Conditions for an energy difference from 2-RDM bounds: one C=C bond and one C–O σ bond of the molecule OC1=CCO1

The molecule C₃H₄O₂ (SMILES OC1=CCO1, with its heavy atoms numbered from the left). Bond lengths in Å: O1–C2 1.33; C2–C3 1.34. We keep 6 electrons in 6 localized RHF/6-31G orbitals, and freeze the other 32. Filled in the mean field: 1 = σ(O1–C2), 2 = σ(C2–C3), 3 = π(C2–C3). Empty: 4 = π*(C2–C3), 5 = σ*(O1–C2), 6 = σ*(C2–C3).

H = Σ h_pq E_pq + ½ Σ (pq|rs)(E_pq E_rs − δ_qr E_ps), where E_pq = a_p†a_q + b_p†b_q, and a and b annihilate up and down electrons. Our bounds are for this finite model, defined by these rounded integrals, with h_pq = h_qp, (pq|rs) = (qp|rs) = (rs|pq) and all others zero. Repulsion integrals under 10 were replaced by their mean field. All energies are in millihartree.
h11 = −3413, h22 = −3444, h33 = −2524, h44 = −2323, h55 = −2252, h66 = −2137, h12 = −87, h15 = 206, h16 = −31, h25 = 3, h26 = −179, h34 = −233, h56 = 96
(11|11) = 839, (11|22) = 398, (11|33) = 342, (11|44) = 420, (11|55) = 736, (11|66) = 404, (22|22) = 758, (22|33) = 519, (22|44) = 507, (22|55) = 447, (22|66) = 681, (33|33) = 466, (33|44) = 455, (33|55) = 368, (33|66) = 505, (44|44) = 485, (44|55) = 446, (44|66) = 511, (55|55) = 707, (55|66) = 449, (66|66) = 667
(13|13) = 10, (14|14) = 18, (15|15) = 185, (16|16) = 13, (23|23) = 65, (24|24) = 26, (25|25) = 24, (26|26) = 147, (34|34) = 132, (35|35) = 14, (36|36) = 28, (45|45) = 29, (46|46) = 39, (56|56) = 26
(11|15) = 83, (11|16) = −19, (11|25) = −38, (11|26) = 92, (11|34) = 117, (22|15) = −91, (22|16) = 21, (22|25) = 30, (22|26) = 17, (22|34) = 18, (33|15) = −65, (33|16) = 10, (33|25) = 15, (33|26) = −11, (33|34) = −15, (44|15) = −68, (44|26) = 28, (44|34) = 33, (55|15) = 32, (55|16) = −15, (55|25) = −25, (55|26) = 105, (55|34) = 122, (55|56) = 15, (66|15) = −91, (66|16) = 14, (66|25) = 27
(12|15) = −13, (12|25) = −12, (12|26) = 12, (12|56) = −11, (13|14) = 12, (13|23) = 10, (13|35) = −11, (13|45) = −16, (14|23) = 14, (14|24) = 10, (14|35) = −14, (14|45) = −19, (14|46) = 11, (15|25) = −10, (15|26) = −34, (15|34) = −33, (15|56) = −10, (16|56) = −16, (23|24) = 10, (23|45) = −17, (23|46) = 45, (24|35) = −10, (24|36) = 25, (24|45) = −12, (24|46) = 10, (25|26) = −11, (25|34) = −12, (25|56) = 17, (26|34) = 106, (26|56) = 17, (34|56) = 15, (35|45) = 19, (45|46) = −13

Let Δ be the energy of the lowest doublet with 7 electrons less that of the lowest singlet with 6, which is the energy of attaching an electron within these orbitals. The difference of two lower bounds only estimates Δ. A rigorous window takes each lower bound against the other state's upper bound, so its width is the sum of the two gaps. Which conditions narrow it? The variational 2-RDM (two-electron reduced density matrix) lower bound, or bootstrap, is a semidefinite program. Its unknowns are the one- and two-body moments (expectation values), and it minimizes ⟨H⟩ under conditions that the true state meets. The moments that it finds, the minimizer, need not be those of any state. They can be taken real, and averaged over spin rotations and the changes of orbitals' signs that leave H unchanged. For an open shell, averaging over rotations makes the program smaller but the bound weaker. We start with the sum rules ⟨N⟩ = 6, ⟨E_pq N⟩ = 6⟨E_pq⟩ and ⟨S²⟩ = 0 for the singlet, or ⟨N⟩ = 7, ⟨E_pq N⟩ = 7⟨E_pq⟩ and ⟨S²⟩ = ¾ for the doublet, and with ⟨O†O⟩ ≥ 0 for every O that removes two electrons (the P condition), adds two (Q) or moves one (G). At each step we try further conditions, going on to larger ones, up to a limit, if none gains much. We shortlist them by their results, and from that list keep for both states the cheapest that narrows the window at least nine tenths as much as the best. Where a cost differs between the states we give the larger.

For orbital 1, say, α1 = a1†a1, β1 = b1†b1, α1′ = 1 − α1, n1 = E11, m1 = 2 − n1, q1 = n1 − 1, S1 is its spin, and z1, s1 and d1 project on zero, single and double occupation. Numbers are computed in floating point unless they are called proved. Proved bounds are rounded outwards. Unproved energies and gains can be off by 1 in their last digit, as we round them so that they add up. Working uses the printed numbers, an expectation value given without working uses the unrounded moments, and a 0 may be a small number rounded.

The upper bounds come from trial states. Their main configurations are given as the number of electrons in each orbital, with their weights rounded down.
With 6 electrons, the lowest singlet eigenvector is at −11877.279, with 222000 95.6%, 220200 2.3%, 211101 0.78%, 022020 0.54%, 202002 0.27%, 221100 0.07%.
With 7 electrons, the lowest doublet eigenvector is at −11590.141, with 222100 97.7%, 022120 0.50%, 211201 0.49%, 221200 0.37%, 202102 0.29%, 122110 0.28%.
They put Δ at 287.138.

Step 1. P, Q and G leave gaps of 4.586 and 5.880. So the difference of the two lower bounds has an error of −1.294, and the window on Δ has width 10.466.

We look at the singlet. We show a few of the moments, rounded, in units of 10⁻⁴. We mostly pick ones that differ a lot from the trial state's, or that a test below depends on.
moment | meaning | trial state | minimizer
m1m2 | holes in σ(O1–C2) times holes in σ(C2–C3) | 7 | 95
m1n4 | holes in σ(O1–C2) times electrons in π*(C2–C3) | 18 | 115
m2n5 | holes in σ(C2–C3) times electrons in σ*(O1–C2) | 16 | 98
m2n6 | holes in σ(C2–C3) times electrons in σ*(C2–C3) | 203 | 246
m3n6 | holes in π(C2–C3) times electrons in σ*(C2–C3) | 98 | 146
E62² | a pair from σ(C2–C3) to σ*(C2–C3) | −1069 | −1181
E62E43 | electrons from σ(C2–C3) to σ*(C2–C3) and from π(C2–C3) to π*(C2–C3) | −1594 | −1660
Against the trial state, the minimizer changes the terms of H that move no electrons by +5.22. Among the others, it saves most on moving a pair from σ(C2–C3) to σ*(C2–C3) (−1.65), then two electrons from σ(C2–C3) and π(C2–C3) to π*(C2–C3) and σ*(C2–C3) (−1.53), then a pair from σ(O1–C2) to σ*(O1–C2) (−1.42).
With K = n4 + n5 + n6 electrons excited, ⟨K(K − 1)⟩/⟨K⟩ would be 1 for double excitations alone. It is 1.04 in the trial state and 1.46 in the minimizer, whose excitations come in larger bunches.

To find the numbered tests, we scan thousands of simple inequalities at the minimizer, and pick a few that it breaks, favouring short ones with a large estimated gain. For contrast, we sometimes add one that it meets.

(1) An orbital that is empty or doubly occupied acts as a spin ½ (Anderson's pseudospin), which adding a pair flips. W = ¼[(n1 − 1)(n2 − 1) + (E12² + E21²)] is a product of the pseudospins of σ(O1–C2) and σ(C2–C3). It is ¼ or −¾ if neither is singly occupied, and otherwise 0. So W ≤ ¼(1 − s2).
⟨¼(1 − s2) − W⟩ = ⟨¼ m1 + ½ z2 − ¼ m1m2 − ½ E21²⟩ = ¼(145) + ½(43) − ¼(95) − ½(59) = 4.5, so it holds. The trial state gives 37.

(2) An odd number of electrons in σ(C2–C3), π(C2–C3) and σ*(C2–C3) leaves a net spin. With Y = m2 + m3 − n6 − 1 and T = S2 + S3 + S6, Y + 2Tz is odd, so its square is at least 1, and averaging over rotations gives 3Y² + 4T² ≥ 3.
⟨Y²⟩ = ⟨1 − m2 − m3 + 3 n6 + 2 z2 + 2 z3 + 2 d6 + 2 m2m3 − 2 m2n6 − 2 m3n6⟩ = 10000 − 168 − 636 + 3(164) + 2(43) + 2(274) + 2(43) + 2(126) − 2(246) − 2(146) = 9876
⟨T²⟩ = ⟨¾ s2 + ¾ s3 + ¾ s6 + 2 S2·S3 + 2 S2·S6 + 2 S3·S6⟩ = ¾(81) + ¾(88) + ¾(78) + 2(−43) + 2(−49) + 2(29) ≈ 59
⟨3Y² + 4T² − 3⟩ = 3(9876) + 4(59) − 30000 = −136, which is impossible. The trial state gives 8.

We look at the doublet.
moment | meaning | trial state | minimizer
d6 | σ*(C2–C3) doubly occupied | 32 | 45
m2n5 | holes in σ(C2–C3) times electrons in σ*(O1–C2) | 19 | 103
n5n6 | electrons in σ*(O1–C2) times electrons in σ*(C2–C3) | 7 | 96
S1·S4 | spin correlation of σ(O1–C2) and π*(C2–C3) | 7 | 21
E42E63 | electrons from σ(C2–C3) to π*(C2–C3) and from π(C2–C3) to σ*(C2–C3) | 218 | 65
Against the trial state, the minimizer changes the terms of H that move no electrons by +6.12. Among the others, it saves most on moving two electrons from σ(C2–C3) and π(C2–C3) to π*(C2–C3) and σ*(C2–C3) (−2.69), then a pair from σ(O1–C2) to σ*(O1–C2) (−1.63), then two electrons from σ(O1–C2) and π(C2–C3) to π*(C2–C3) and σ*(O1–C2) (−1.23).

(3) W = 3 S2·S6 − 5 S3·S6 vanishes unless σ*(C2–C3) has an unpaired electron. If only orbital 2 has one too, W ≥ −9/4, and if only 3 has, W ≥ −5/4. If both have, W is −½ in the quartet and −3 or 4 in the doublets. So W ≥ −3 s6.
⟨3 s6 + 3 S2·S6 − 5 S3·S6⟩ = 3(54) + 3(−40) − 5(18) = −48, which is impossible. The trial state gives 18.5. Mixing in 48/66.5 ≈ 72% of the trial state would repair it, so alone it can close at most that much of the gap.

(4) The spin of π*(C2–C3) can couple to σ(O1–C2) only while that holds one electron, and S1·S4 is −¾ in a singlet and ¼ in a triplet. So S1·S4 ≤ ¼ s1.
⟨¼ s1 − S1·S4⟩ = ¼(42) − 21 = −10.5, which is impossible. The trial state gives 2.8. So alone it can close at most 10.5/13.3 ≈ 79% of the gap.

Erdahl's T1 condition is ⟨O†O + OO†⟩ ≥ 0 for any sum O of products of three annihilators. The three-body terms cancel. T2 is like T1, but for products of a creator followed by two annihilators. Braces limit O to some orbitals. Three sets in braces give the orbitals for each of O's three factors. Doublet or quartet limits O to that spin. We can ask that a few orbitals have a positive reduced density matrix, with only the electron numbers and spins that the other orbitals can complete. Its higher moments are new unknowns, shared with any other condition on those orbitals.
A condition's cost is its number of Lagrange multipliers: one for an equation or inequality, and r(r + 1)/2 for each spin block with r rows, which makes 2034 for P, Q and G. Its gain is the rise in the bound when we add it and solve again.
To search for good orbitals for a type of condition, we estimate the gains of many choices for one state, solve with up to three of the most promising, and list the best for that state. Other candidates may just take the orbitals of a numbered test. In all we solve with 28 conditions, and list 14.
condition | cost | singlet's gain | doublet's gain | error | width
(2) alone | 1 | 0.088 | 0.069 | −1.313 | 10.309
(4) alone | 1 | 0.002 | 0.056 | −1.240 | 10.408
(3) alone | 1 | 0.130 | 0.112 | −1.312 | 10.224
(1) for every choice of orbitals | 30 | 0.000 | 0.000 | −1.294 | 10.466
density matrix of {2,3,6} | 105 | 0.697 | 0.324 | −1.667 | 9.445
quartet T2 on {1,2,3,4,6}†{2,6}{3,6} | 120 | 0.817 | 0.597 | −1.514 | 9.052
T2 on {1,2,5,6}†{3,4}{3,4} | 146 | 0.504 | 0.320 | −1.478 | 9.642
T1 on {1,2,5,6} | 220 | 1.030 | 0.490 | −1.834 | 8.946
quartet T2 on {2,3,4,6} | 300 | 1.047 | 0.771 | −1.570 | 8.648
T2 on {3,4,6}†{2,5}{4,6} | 378 | 0.550 | 0.286 | −1.558 | 9.630
density matrices of {1,4,5}, {1,4,6}, {1,5,6} and {2,3,6} | 420 | 1.629 | 1.405 | −1.518 | 7.432
quartet T2 on {2,3,4,6}†{1,3,5,6}{2,3,5,6} | 820 | 1.239 | 0.985 | −1.548 | 8.242
T1 on {1,2,4,5,6} | 875 | 1.903 | 1.402 | −1.795 | 7.161
T2 on {1,2,5,6}†{3,4}{1,4,5} | 1200 | 1.695 | 1.486 | −1.503 | 7.285
We keep the density matrices of {1,4,5}, {1,4,6}, {1,5,6} and {2,3,6}, and the gaps become 2.957 and 4.475. The window is narrower, but the two errors cancel less well than before.

Step 2. The doublet has the larger gap.
moment | meaning | trial state | minimizer
m3n5 | holes in π(C2–C3) times electrons in σ*(O1–C2) | 14 | 65
n5n6 | electrons in σ*(O1–C2) times electrons in σ*(C2–C3) | 7 | 78
E42E54 | electrons from σ(C2–C3) to π*(C2–C3) and from π*(C2–C3) to σ*(O1–C2) | 251 | 738
E42E63 | electrons from σ(C2–C3) to π*(C2–C3) and from π(C2–C3) to σ*(C2–C3) | 218 | 110
E54E64 | electrons from π*(C2–C3) to σ*(O1–C2) and from π*(C2–C3) to σ*(C2–C3) | −2 | 42

The negative eigenvalues of the whole T1 matrix, over spin orbitals, add up to −468 in those units, with most weight on products of the orbitals 145 (13%), 246 (10%), 446 (7%) and 236 (6%). Those of T2 add up to −2144, led by 5†45 (4%), 4†26 (4%), 4†15 (4%) and 2†24 (3%).

(5) This tests the amplitude for moving two electrons from π*(C2–C3) to σ*(O1–C2) and σ*(C2–C3) with the T1 operators u = a2b5a6, v = a2a4b4 and w = a4b4a6, writing (u,v) for ⟨u†v + vu†⟩.
(u,u) = ⟨α2β5α6 + α2′β5′α6′⟩ = ⟨½ m2 − ¼ m2n5 − ¼ m2n6 + ¼ n5n6 − ⅓ S2·S5 + ⅓ S2·S6 − ⅓ S5·S6⟩ = ½(139) − ¼(71) − ¼(212) + ¼(78) − ⅓(7) + ⅓(−38) − ⅓(−5) ≈ 4.9
(v,v) = ⟨α2α4β4 + α2′α4′β4′⟩ = ⟨½ + ½ q4 − ½ s4 − ½ m2q4⟩ = 5000 + ½(72) − ½(9919) − ½(17) = 68
(w,w) = ⟨α4β4α6 + α4′β4′α6′⟩ = ⟨½ − ½ q4 − ½ s4 + ½ q4n6⟩ = 5000 − ½(72) − ½(9919) + ½(30) = 19.5
(u,v) = ⟨−a6†b5†b4a4⟩ = ⟨−½ E54E64⟩ = −½(42) = −21
(u,w) = ⟨a2†b5†b4a4⟩ = ⟨½ E24E54⟩ = ½(1) = 0.5
(v,w) = ⟨−a6†a2 + a6†a2α4 + a6†a2β4⟩ = ⟨½ E62q4⟩ = ½(61) = 30.5
For O = 2u + v − w, (O,O) = 4(4.9) + 68 + 19.5 + 4(−21) − 4(0.5) − 2(30.5) ≈ −40, which is impossible. The trial state gives 55. So alone it can close at most 40/95 ≈ 42% of the gap.

(6) This tests the amplitude for moving an electron from σ(C2–C3) to σ*(O1–C2) with the T2 operators u = E42a6, v = E46a2 and w = E45a6.
(u,u) = ⟨½ m2 + ½ n6 + ½ m2q4 − ½ m2n6 − ½ q4n6 − 2 S2·S4⟩ = ½(139) + ½(150) + ½(17) − ½(212) − ½(30) − 2(1) = 30
(v,v) = ⟨½ m2 + ½ n6 + ½ m2q4 − ½ m2n6 − ½ q4n6 − 2 S4·S6⟩ = ½(139) + ½(150) + ½(17) − ½(212) − ½(30) − 2(−5) = 42
(w,w) = ⟨1 + q4 − ½ n5 − ½ n6 − ½ q4n5 − ½ q4n6 + ½ n5n6 − 2 S4·S5⟩ = 10000 + 72 − ½(189) − ½(150) − ½(0) − ½(30) + ½(78) − 2(−9) = 9944.5
(u,v) = ⟨−¼ m2 − ¼ n6 − ¼ m2q4 + ¼ m2n6 + ¼ q4n6 + S2·S4 − S2·S6 + S4·S6⟩ = −¼(139) − ¼(150) − ¼(17) + ¼(212) + ¼(30) + 1 − (−38) + (−5) = 18
(u,w) = ⟨½ E52n6 + E42E54⟩ = ½(−5) + 738 = 735.5
(v,w) = ⟨−½ E42E54 + ½ E62E56⟩ = −½(738) + ½(1) = −368.5
For O = 12u − 5v − w, (O,O) = 144(30) + 25(42) + 9944.5 − 120(18) − 24(735.5) + 10(−368.5) = −8182.5, which is impossible. The trial state gives 7920.

We solve with 18 conditions, and list 9.
condition | cost | singlet's gain | doublet's gain | error | width
(5) alone | 1 | 0.000 | 0.044 | −1.474 | 7.388
T2 on {4}†{6}{2,5} | 13 | 0.000 | 0.228 | −1.290 | 7.204
T1 on {2,4}{4,5}{4,6} | 76 | 0.000 | 0.208 | −1.310 | 7.224
density matrix of {2,5,6} | 105 | 0.071 | 0.518 | −1.071 | 6.843
T1 on {2,4,5,6} | 220 | 0.031 | 0.386 | −1.163 | 7.015
quartet T2 on {1,2,5,6} | 300 | 0.412 | 0.181 | −1.749 | 6.839
quartet T2 on {2,3,4,6}†{1,3,5,6}{2,3,5,6} | 820 | 0.495 | 0.602 | −1.411 | 6.335
density matrix of {2,4,5,6} | 860 | 0.323 | 1.409 | −0.432 | 5.700
doublet T2 on {1,2,5,6}†{3,4}{2,3,4,6} | 1176 | 0.291 | 0.804 | −1.005 | 6.337
We keep the density matrix of {2,4,5,6}, and the gaps become 2.634 and 3.066.

Step 3. The doublet has the larger gap.
moment | meaning | trial state | minimizer
s4 | π*(C2–C3) singly occupied | 9904 | 9921
m2q4 | holes in σ(C2–C3) times excess electrons in π*(C2–C3) | 52 | 38
m3n5 | holes in π(C2–C3) times electrons in σ*(O1–C2) | 14 | 69
n5n6 | electrons in σ*(O1–C2) times electrons in σ*(C2–C3) | 7 | 58
E41E53 | electrons from σ(O1–C2) to π*(C2–C3) and from π(C2–C3) to σ*(O1–C2) | 56 | 385

(7) This tests the amplitude for moving two electrons from σ(C2–C3) and π(C2–C3) to π*(C2–C3) and σ*(C2–C3) with the T2 operators u = E24a4, v = E63a4 and w = E64a3.
(u,u) = ⟨½ − ½ q4 − ½ s4 + ½ m2q4⟩ = 20
(v,v) = ⟨1 − ½ m3 + q4 − ½ n6 − ½ m3q4 + ½ m3n6 − ½ q4n6 − 2 S3·S6⟩ = 9910
(w,w) = ⟨1 − ½ m3 + q4 − ½ n6 − ½ m3q4 + ½ m3n6 − ½ q4n6 − 2 S4·S6⟩ = 9943
(u,v) = ⟨½ E42E63⟩ = 76
(u,w) = ⟨−½ E42E63 − ½ E62E43⟩ = 420
(v,w) = ⟨−½ + ¼ m3 − ½ q4 + ¼ n6 + ¼ m3q4 − ¼ m3n6 + ¼ q4n6 − S3·S4 + S3·S6 + S4·S6⟩ = −4957
For O = 20u − v − w, (O,O) = 400(20) + 9910 + 9943 − 40(76) − 40(420) + 2(−4957) = −1901, which is impossible. The trial state gives 2342.

T2′ extends T2 by letting each of its two squares add its own single annihilators, on any of the same orbitals, to O.
We solve with 20 conditions, and list 10.
condition | cost | singlet's gain | doublet's gain | error | width
(7) with any coefficients | 6 | 0.000 | 0.101 | −0.331 | 5.599
density matrix of {3,4,5} | 105 | 0.010 | 0.308 | −0.134 | 5.382
quartet T2 on {2,3,4,6} | 300 | 0.291 | 0.103 | −0.620 | 5.306
quartet T2 on {2,3,4,6}†{1,3,6}{2,3,6} | 300 | 0.181 | 0.225 | −0.388 | 5.294
quartet T2 on {1,2,4,5}†{1,4,5,6}{3,4,5,6} | 820 | 0.974 | 0.038 | −1.368 | 4.688
density matrix of {1,3,4,5} | 860 | 0.932 | 1.009 | −0.355 | 3.759
T1 on {1,2,3,4,5} | 875 | 1.087 | 0.481 | −1.038 | 4.132
quartet T2 on {1,2,3,4,5,6}†{1,3,5,6}{2,3,5,6} | 1830 | 1.207 | 0.643 | −0.996 | 3.850
all of T1 | 2695 | 2.009 | 1.528 | −0.913 | 2.163
T2′ on {1,2,3,4}†{5,6}{1,2,3,6} | 3034 | 0.581 | 0.397 | −0.616 | 4.722
We keep all of T1, and the gaps become 0.625 and 1.538. The window is narrower, but the two errors cancel less well than before.

Step 4. The doublet has the larger gap.
moment | meaning | trial state | minimizer
m1m3 | holes in σ(O1–C2) times holes in π(C2–C3) | 5 | 29
m3n5 | holes in π(C2–C3) times electrons in σ*(O1–C2) | 14 | 42
n5n6 | electrons in σ*(O1–C2) times electrons in σ*(C2–C3) | 7 | 40
E41E53 | electrons from σ(O1–C2) to π*(C2–C3) and from π(C2–C3) to σ*(O1–C2) | 56 | 181
E42E63 | electrons from σ(C2–C3) to π*(C2–C3) and from π(C2–C3) to σ*(C2–C3) | 218 | 150

We solve with 15 conditions, and list 7.
condition | cost | singlet's gain | doublet's gain | error | width
quartet T2 on {2,3,4,6} | 300 | 0.000 | 0.076 | −0.837 | 2.087
quartet T2 on {2,3,4,6}†{1,2,3}{2,3,5,6} | 666 | 0.000 | 0.153 | −0.760 | 2.010
quartet T2 on {1,2,3,4,6} | 1275 | 0.019 | 0.176 | −0.756 | 1.968
doublet T2 on {1,2,3,4,6}†{2,3,4}{2,3,4,6} | 2850 | 0.000 | 0.069 | −0.844 | 2.094
T2′ on {1,3,4,5} | 2928 | 0.000 | 0.131 | −0.782 | 2.032
quartet T2 | 4095 | 0.088 | 0.339 | −0.662 | 1.736
doublet T2 on {1,2,3,4}†{1,2,3,4}{2,4,5,6} | 6328 | 0.077 | 0.135 | −0.855 | 1.951
We keep quartet T2, and the gaps become 0.537 and 1.199.

Step 5. The doublet has the larger gap.
moment | meaning | trial state | minimizer
m2n5 | holes in σ(C2–C3) times electrons in σ*(O1–C2) | 19 | 43
m3n5 | holes in π(C2–C3) times electrons in σ*(O1–C2) | 14 | 39
n5n6 | electrons in σ*(O1–C2) times electrons in σ*(C2–C3) | 7 | 37
E41E53 | electrons from σ(O1–C2) to π*(C2–C3) and from π(C2–C3) to σ*(O1–C2) | 56 | 189
E42E63 | electrons from σ(C2–C3) to π*(C2–C3) and from π(C2–C3) to σ*(C2–C3) | 218 | 189

We solve with 8 conditions, and list 4.
condition | cost | singlet's gain | doublet's gain | error | width
density matrix of {1,2,5,6} | 860 | 0.088 | 0.419 | −0.331 | 1.229
quartet T2 on {1,2,3,4,5} | 1275 | 0.000 | 0.000 | −0.662 | 1.736
doublet T2 on {1,2,4,5,6}†{2,3,4,6}{2,4,5,6} | 6670 | 0.013 | 0.021 | −0.654 | 1.702
T2 on {2,3,4,5}†{1,2,5,6}{2,3,4,5} | 7706 | 0.000 | 0.038 | −0.624 | 1.698
We keep the density matrix of {1,2,5,6}, and the gaps become 0.449 and 0.780.

For comparison, P, Q and G would leave 0.715 and 2.024 with all of T1 at a cost of 2695, or 0.079 and 0.093 with all of T2′ at a cost of 30201.

For the member of the multiplet with Sz = S, which S₊ annihilates, instead of the average over rotations, P, Q and G alone would cost 5772 and leave an energy gap of 1.904 for the doublet.

For the conditions that we kept, the Lagrange multipliers write H as a constant plus terms with nonnegative expectation values (a sum-of-squares certificate, too long to print). Rounding them and the trial states, checking in exact arithmetic and rounding the result outwards proves −11877.728 ≤ E(singlet) ≤ −11877.279 and −11590.922 ≤ E(doublet) ≤ −11590.141.
So 286.357 ≤ Δ ≤ 287.587.